Free energy of a spin-3/2 Heisenberg cluster on a ring of 4

Quantum spins a, b, c, d of size 3/2 have H = ΣJ S·S′ = a·b + c·d + 3 (a·d + b·c). With ħ and Boltzmann's constant 1, bound F = −T ln Z at T = 8.

Bounds are rounded outwards (lower ones down, upper ones up), and the gaps between them come from the printed numbers.

There are 4⁴ = 256 states. With X = S(S + 1) = 15/4, the means mₙ of Hⁿ over them are m₁ = 0, m₂ = ΣJ²XX′/3 = (2×(15/4)² + 2×9×(15/4)²)/3 = 375/4 and, with no triangles, m₃ = −ΣJ³XX′/6 = −(2×(15/4)² + 2×27×(15/4)²)/6 = −525/4. Exact integer traces give the next ones as 44715/2, −389325/4, 29312475/4, −243613965/4.

Adding angular momenta, a·b ≥ −15/4, 3 a·d ≥ −45/4, 3 b·c ≥ −45/4 and c·d ≥ −15/4, so H ≥ −30. Parallel spins give the ceiling 18.

Z/256 is the mean over the spectrum of φ(x) = exp(−(1/8)x), whose derivatives alternate in sign. A Gauss, Radau or Lobatto rule replaces the spectrum by a few weighted nodes with the same first K moments. It fixes none, one or both of those two ends as nodes, and the others are the roots of an orthogonal polynomial. By Hermite's remainder it overestimates Z if it has a node at −30, and otherwise underestimates it.
K = 2: Radau gives (5/53) φ(−30) + (48/53) φ(25/8) ≈ 4.011 + 0.613, so F ≥ −56.612.
   Radau gives (432/557) φ(−125/24) + (125/557) φ(18) ≈ 1.48721 + 0.02365, so F ≤ −47.662.
K = 3: Lobatto gives 0.040256 φ(−30) + 0.79437 φ(−265/119) + 0.1654 φ(18) ≈ 1.7117 + 1.0493 + 0.0174, so F ≥ −52.537.
   Gauss, from the roots of 20x² + 28x − 1875, gives 0.46395 φ((−7 − 4√589)/10) + 0.53605 φ((−7 + 4√589)/10) ≈ 1.7040 + 0.1739, so F ≤ −49.402.
K = 4: Radau, from the roots of 5095x² − 21421x − 388425, gives 0.018437 φ(−30) + 0.57486 φ(−6.8787) + 0.40670 φ(11.083) ≈ 0.784 + 1.358 + 0.102, so F ≥ −50.828.
   Radau, from the roots of 8515x² + 97583x − 352125, gives 0.2614096 φ(−14.34326) + 0.63142 φ(2.8831) + 0.1072 φ(18) ≈ 1.57026 + 0.44036 + 0.01130, so F ≤ −49.993.
K = 5: Lobatto, from the roots of 292259x² + 1855107x − 15413393, gives 0.0087025 φ(−30) + 0.35722 φ(−11.099) + 0.54253 φ(4.7516) + 0.09155 φ(18) ≈ 0.3700 + 1.4304 + 0.2996 + 0.0096, so F ≥ −50.334.
   Gauss, from the roots of x³ + 4.0140x² − 232.86x − 245.06, gives 0.161706 φ(−16.9202) + 0.597577 φ(−1.0386) + 0.240717 φ(13.945) ≈ 1.341 + 0.680 + 0.042, so F ≤ −50.154.
K = 6: Radau, from the roots of x³ − 2.0346x² − 207.43x + 216.06, gives 0.004731 φ(−30) + 0.23707 φ(−13.948) + 0.5668 φ(1.036) + 0.1914 φ(14.95) ≈ 0.201 + 1.355 + 0.498 + 0.030, so F ≥ −50.236.
   Radau, from the roots of x³ + 16.49748x² − 89.79806x − 761.2977, gives 0.09667577 φ(−19.11179) + 0.4590209 φ(−5.138199) + 0.3699708 φ(7.752508) + 0.07433257 φ(18) ≈ 1.0540 + 0.8725 + 0.1404 + 0.0078, so F ≤ −50.199.

Twenty traces took 0.02 s. Gaps are relative to −T ln 256 − F, which is 5.85 at the last row's midpoint.
K | F ≥ | F ≤ | gap
6 | −50.236 | −50.199 | 0.63%
7 | −50.2140 | −50.2080 | 0.10%
8 | −50.21084 | −50.20989 | 0.016%
9 | −50.21023 | −50.21010 | 0.0022%
10 | −50.210160 | −50.210143 | 0.00029%
11 | −50.2101490 | −50.2101474 | 2.7×10⁻⁵%
For the lower bound at K = 6, the floor −25.15 from a certified diagonalization gives −50.224.

The susceptibility has χT = tr M²e^(−H/T)/Z, with M = ΣSᶻ. The same rules bound that trace, on the spectrum weighted by M², and it is divided by the opposite bound on Z. The mean of M² over all states is ΣX/3 = 5, that of M²H is (2/9)ΣJXX′ = 25, and higher powers of H give 2125/4, 5620, 494125/4, 1533505. With K = 12:
T | F ≥ | F ≤ | χT ≥ | χT ≤
32 | −178.927 | −178.926 | 4.252 | 4.253
16 | −91.695 | −91.694 | 3.583 | 3.584
8 | −50.211 | −50.210 | 2.512 | 2.513
4 | −32.736 | −32.734 | 1.307 | 1.308
2 | −27.00 | −26.93 | 0.52 | 0.58